Delsarte–Yudin bounds for 45 particles on the sphere S² with the soft-core repulsion 1/(1 + (r/0.6)³)

N = 45 classical particles lie on the unit sphere in ℝ³, and r is the chord between two. The energy E sums 1/(1 + (r/0.6)³) over all 990 pairs, and E₀ is its minimum. Particles may coincide.

Bounds are rounded outwards (lower ones down, upper ones up). Gaps and the slack on the trial come from the printed bounds, and shares of the slack are rounded so that they add up.

Write 1/(1 + (r/0.6)³) as f(t), with t = x·y = 1 − r²/2. The zonal polynomials of S² are P₁ = t, P₂ = (3t² − 1)/2, P₃ = (5t³ − 3t)/2, P₄ = (35t⁴ − 30t² + 3)/8, P₅ = (63t⁵ − 70t³ + 15t)/8, … By the addition theorem, each structure factor S_k = 1 + (2/45) Σ_pairs P_k(t) is a sum of squares. For h = Σ c_k P_k,
E = 1012.5 c₀ − 22.5 h(1) + Σ_pairs (f − h) + 22.5 Σ_(k≥1) c_k S_k,
so E₀ ≥ 1012.5 c₀ − 22.5 h(1) if h ≤ f and c₁, c₂, … ≥ 0. Numerically f = 0.164 + 0.281 P₁ + 0.253 P₂ + 0.179 P₃ + 0.106 P₄ + 0.0521 P₅ + 0.0178 P₆ − 0.000683 P₇ − 0.00864 P₈ − 0.0106 P₉ + … The negative P₇ term rules out h = f.

Linear programs find h, and interval arithmetic proves h ≤ f. The dual optimum (uncertified) gives a particle w partners at each contact point t, and its first negative S_k shows the least degree worth trying next.
degree | t (w) with w ≥ 0.01 | f(t) | lower bound | next S_k ≤ −0.002 (k ≤ 30) | seconds
1 | −0.023 (44) | 0.069 | 68.0 | S₂ = −21 | 0.04
2 | −1 (11), 0.302 (33) | 0.026, 0.116 | 92.5 | S₃ = −23 | 0.05
3 | −0.588 (21.9), 0.539 (22.1) | 0.037, 0.196 | 115.5 | S₄ = −15 | 0.03
4 | −1 (4.9), −0.309 (22.5), 0.647 (16.7) | 0.026, 0.049, 0.267 | 127.7 | S₅ = −16 | 0.04
5 | −0.781 (12.1), −0.029 (19.4), 0.727 (12.4) | 0.031, 0.068, 0.349 | 135.98 | S₆ = −12 | 0.06
7 | −0.913 (5.1), −0.53 (11.9), 0.084 (14.8), 0.685 (11.2), 1 (1.1) | 0.028, 0.039, 0.08, 0.302, 1 | 139.806 | S₁₀ = −4.7 | 0.06
10 | −1 (1.1), −0.85 (5.2), −0.497 (11.1), 0.094 (14.5), 0.687 (11.1), 1 (1) | 0.026, 0.029, 0.04, 0.081, 0.304, 1 | 139.819 | S₁₁ = −6.1 | 0.09
14 | −0.975 (2.5), …, −0.058 (8.7), 0.168 (7.7), 0.682 (11.1), 1 (1.1) | 0.027, …, 0.066, 0.091, 0.299, 1 | 139.868 | S₂₀ = −0.18 | 0.06
30 | −0.976 (2.5), …, −0.001 (2.9), 0.171 (7.2), 0.682 (11.1), 1 (1.1) | 0.027, …, 0.071, 0.092, 0.299, 1 | 139.868 | – | 0.1

The best of 300 descents puts the particles on 23 sites, to within r = 0.02: 22 sites holding 2 and 1 site holding 1. Between sites t runs from −1 to 0.818. Its S_k start 2.6×10⁻⁵, 0.00010, 0.0020, 0.0048, 0.0051, 0.028, 0.56, 7.0, 5.8. Its verified energy gives 139.868 ≤ E₀ ≤ 140.139. Random positions average 162.37, so the correlation energy (the amount that the upper bound saves) is 22.23. Relative to the correlation energy, the gap is 325% at degree 1, 214% at 2, 111% at 3, 56% at 4, 19% at 5, 1.5% at 7, 1.4% at 10, 1.2% at 14 and 1.2% at 30.

A short certificate is exactly
h = 0.160298 + 0.2716 P₁ + 0.24035 P₂ + 0.16615 P₃ + 0.09582 P₄ + 0.04565 P₅ + 0.01655 P₆ + 0.00358 P₇,
with h ≤ f proved on 38 subintervals. It has h(1) = 0.999998 against f(1) = 1, so E₀ ≥ 139.801. Its slack on the trial is 0.338. From unrounded values, the S_k supply 23.6% of that, including S₃ (2.2%), S₄ (3.1%), S₆ (3.1%) and S₇ (13.4%). The table shares out the rest, assigning the trial's pairs to the nearest local minimum of f − h.
t | P₁, P₂, P₃, P₄, P₅, P₆, P₇ | f | h | pairs | share of slack
−0.913 | −0.913, 0.75, −0.533, 0.289, −0.048, −0.16, 0.312 | 0.028053 | 0.028053 | 106 | 2.0%
−0.531 | −0.531, −0.077, 0.422, −0.335, −0.018, 0.296, −0.277 | 0.038751 | 0.038741 | 266 | 4.5%
0.084 | 0.084, −0.489, −0.125, 0.349, 0.152, −0.267, −0.172 | 0.080129 | 0.080127 | 348 | 19.4%
0.685 | 0.685, 0.204, −0.224, −0.421, −0.34, −0.076, 0.195 | 0.301656 | 0.301651 | 248 | 50.5%
1 | 1, 1, 1, 1, 1, 1, 1 | 1.000000 | 0.999998 | 22 | under 0.1%

The same h gives E₀ ≥ 0.080149N² − 0.499999N for every N.
N | lower | trial's sites × occupancy | upper
43 | 126.695 | 21×2 + 1×1 | 126.988
44 | 133.168 | 22×2 | 133.425
45 | 139.801 | 22×2 + 1×1 | 140.139
46 | 146.595 | 22×2 + 2×1 | 146.981
47 | 153.549 | 23×2 + 1×1 | 153.934

Must particles come close? If all pairs have r ≥ r₀, h ≤ f is only needed there, and degree 30 gives E ≥ 139.888 for r₀ = 0.02, E ≥ 139.983 for r₀ = 0.05 and E ≥ 140.277 for r₀ = 0.1. The last exceeds the upper bound, so every ground state has a pair with r < 0.1.